Testing nine moments of four fermion modes

The c are fermion operators, and n = c†c. Does any state have these means?
  (a) ⟨n₁⟩ = 0.4, ⟨n₄⟩ = 0.5, ⟨n₁n₄⟩ = 0, ⟨n₂n₃⟩ = 0.1, ⟨n₂n₄⟩ = 0.1, ⟨n₃n₄⟩ = 0.4, ⟨n₁c†₃c₄⟩ = 0.1, ⟨n₂c†₃c₄⟩ = −0.1, ⟨n₃c†₂c₄⟩ = −0.2
  (b) ⟨n₁⟩ = 0.4, ⟨n₄⟩ = 0.5, ⟨n₁n₄⟩ = 0.2, ⟨n₂n₃⟩ = 0, ⟨n₂n₄⟩ = 0.3, ⟨n₃n₄⟩ = 0, ⟨n₁c†₃c₄⟩ = 0.2, ⟨n₂c†₃c₄⟩ = −0.2, ⟨n₃c†₂c₄⟩ = 0
  (c) ⟨n₁⟩ = 0.55, ⟨n₄⟩ = 0.7, ⟨n₁n₄⟩ = 0.3, ⟨n₂n₃⟩ = 0.05, ⟨n₂n₄⟩ = 0.45, ⟨n₃n₄⟩ = 0.05, ⟨n₁c†₃c₄⟩ = −0.2, ⟨n₂c†₃c₄⟩ = 0.35, ⟨n₃c†₂c₄⟩ = −0.05
  (d) ⟨n₁⟩ = 0.8, ⟨n₄⟩ = 0.5, ⟨n₁n₄⟩ = 0.4, ⟨n₂n₃⟩ = 0, ⟨n₂n₄⟩ = 0.1, ⟨n₃n₄⟩ = 0.1, ⟨n₁c†₃c₄⟩ = 0.4, ⟨n₂c†₃c₄⟩ = 0, ⟨n₃c†₂c₄⟩ = 0

(a) For A = x₁·n₁c₂ + x₂·c†₄c₃c₂ + x₃·n₄c₂ + x₄·n₄c₃ with real x, every state has ⟨A†A + AA†⟩ = xᵀMx ≥ 0 (the T2 condition). Here Mᵢⱼ is the real part of ⟨Oᵢ†Oⱼ + OⱼOᵢ†⟩, for the operators O in A. The given means are real, so the adjoint of each operator has the same mean:
  M₁₁ = ⟨n₁⟩; M₁₂ = ⟨n₁c†₃c₄⟩; M₁₃ = ⟨n₁n₄⟩; M₁₄ = 0
  M₂₂ = ⟨n₄⟩ + ⟨n₂n₃⟩ − ⟨n₂n₄⟩ − ⟨n₃n₄⟩; M₂₃ = ⟨n₂c†₃c₄⟩; M₂₄ = −⟨n₃c†₂c₄⟩
  M₃₃ = ⟨n₄⟩; M₃₄ = 0
  M₄₄ = ⟨n₄⟩
With the given numbers, M = [[0.4, 0.1, 0, 0], [0.1, 0.1, −0.1, 0.2], [0, −0.1, 0.5, 0], [0, 0.2, 0, 0.5]]. No principal 2 × 2 minor is negative. Completing squares,
  10xᵀMx = (1/4)(4x₁ + x₂)² + (1/5)(−x₂ + 5x₃)² + (1/5)(2x₂ + 5x₄)² − (1/4)x₂².

The squared forms are independent, so a negative coefficient makes xᵀMx negative for some x, and no state has these means. For example, A = n₁c₂ − n₄c₂ + n₄c₃ − 3c†₄c₃c₂ demands ⟨n₁⟩ + 11⟨n₄⟩ − 2⟨n₁n₄⟩ + 9⟨n₂n₃⟩ − 9⟨n₂n₄⟩ − 9⟨n₃n₄⟩ − 6⟨n₁c†₃c₄⟩ + 6⟨n₂c†₃c₄⟩ + 6⟨n₃c†₂c₄⟩ ≥ 0, but 0.4 + 11·0.5 + 9·0.1 − 9·0.1 − 9·0.4 − 6·0.1 + 6·(−0.1) + 6·(−0.2) = −0.1.

(b) With the given numbers, M = [[0.4, 0.2, 0.2, 0], [0.2, 0.2, −0.2, 0], [0.2, −0.2, 0.5, 0], [0, 0, 0, 0.5]]. Completing squares,
  10xᵀMx = 5x₄² + 2(x₁ + x₂ − x₃)² + 2(x₁ + 2x₃)² − 5x₃².

No state has these means: A = n₁c₂ − n₄c₂ − c†₄c₃c₂ demands ⟨n₁⟩ + 2⟨n₄⟩ − 2⟨n₁n₄⟩ + ⟨n₂n₃⟩ − ⟨n₂n₄⟩ − ⟨n₃n₄⟩ − 2⟨n₁c†₃c₄⟩ + 2⟨n₂c†₃c₄⟩ ≥ 0, but 0.4 + 2·0.5 − 2·0.2 − 0.3 − 2·0.2 + 2·(−0.2) = −0.1.

(c) With the given numbers, M = [[0.55, −0.2, 0.3, 0], [−0.2, 0.25, 0.35, 0.05], [0.3, 0.35, 0.7, 0], [0, 0.05, 0, 0.7]]. Completing squares,
  20xᵀMx = (1/14)(x₂ + 14x₄)² + (1/11)(11x₁ − 4x₂ + 6x₃)² + (1/1298)(101x₂ + 118x₃)² − (1811/413)x₂².

No state has these means: A = n₁c₂ − n₄c₂ + c†₄c₃c₂ demands ⟨n₁⟩ + 2⟨n₄⟩ − 2⟨n₁n₄⟩ + ⟨n₂n₃⟩ − ⟨n₂n₄⟩ − ⟨n₃n₄⟩ + 2⟨n₁c†₃c₄⟩ − 2⟨n₂c†₃c₄⟩ ≥ 0, but 0.55 + 2·0.7 − 2·0.3 + 0.05 − 0.45 − 0.05 + 2·(−0.2) − 2·0.35 = −0.2.

(d) With the given numbers, M = [[0.8, 0.4, 0.4, 0], [0.4, 0.3, 0, 0], [0.4, 0, 0.5, 0], [0, 0, 0, 0.5]]. Completing squares,
  10xᵀMx = 5x₄² + (1/3)(4x₁ + 3x₂)² + (2/3)(2x₁ + 3x₃)² − x₃².

No state has these means: A = 2n₁c₂ − 2n₄c₂ − 3c†₄c₃c₂ demands 4⟨n₁⟩ + 13⟨n₄⟩ − 8⟨n₁n₄⟩ + 9⟨n₂n₃⟩ − 9⟨n₂n₄⟩ − 9⟨n₃n₄⟩ − 12⟨n₁c†₃c₄⟩ + 12⟨n₂c†₃c₄⟩ ≥ 0, but 4·0.8 + 13·0.5 − 8·0.4 − 9·0.1 − 9·0.1 − 12·0.4 = −0.1.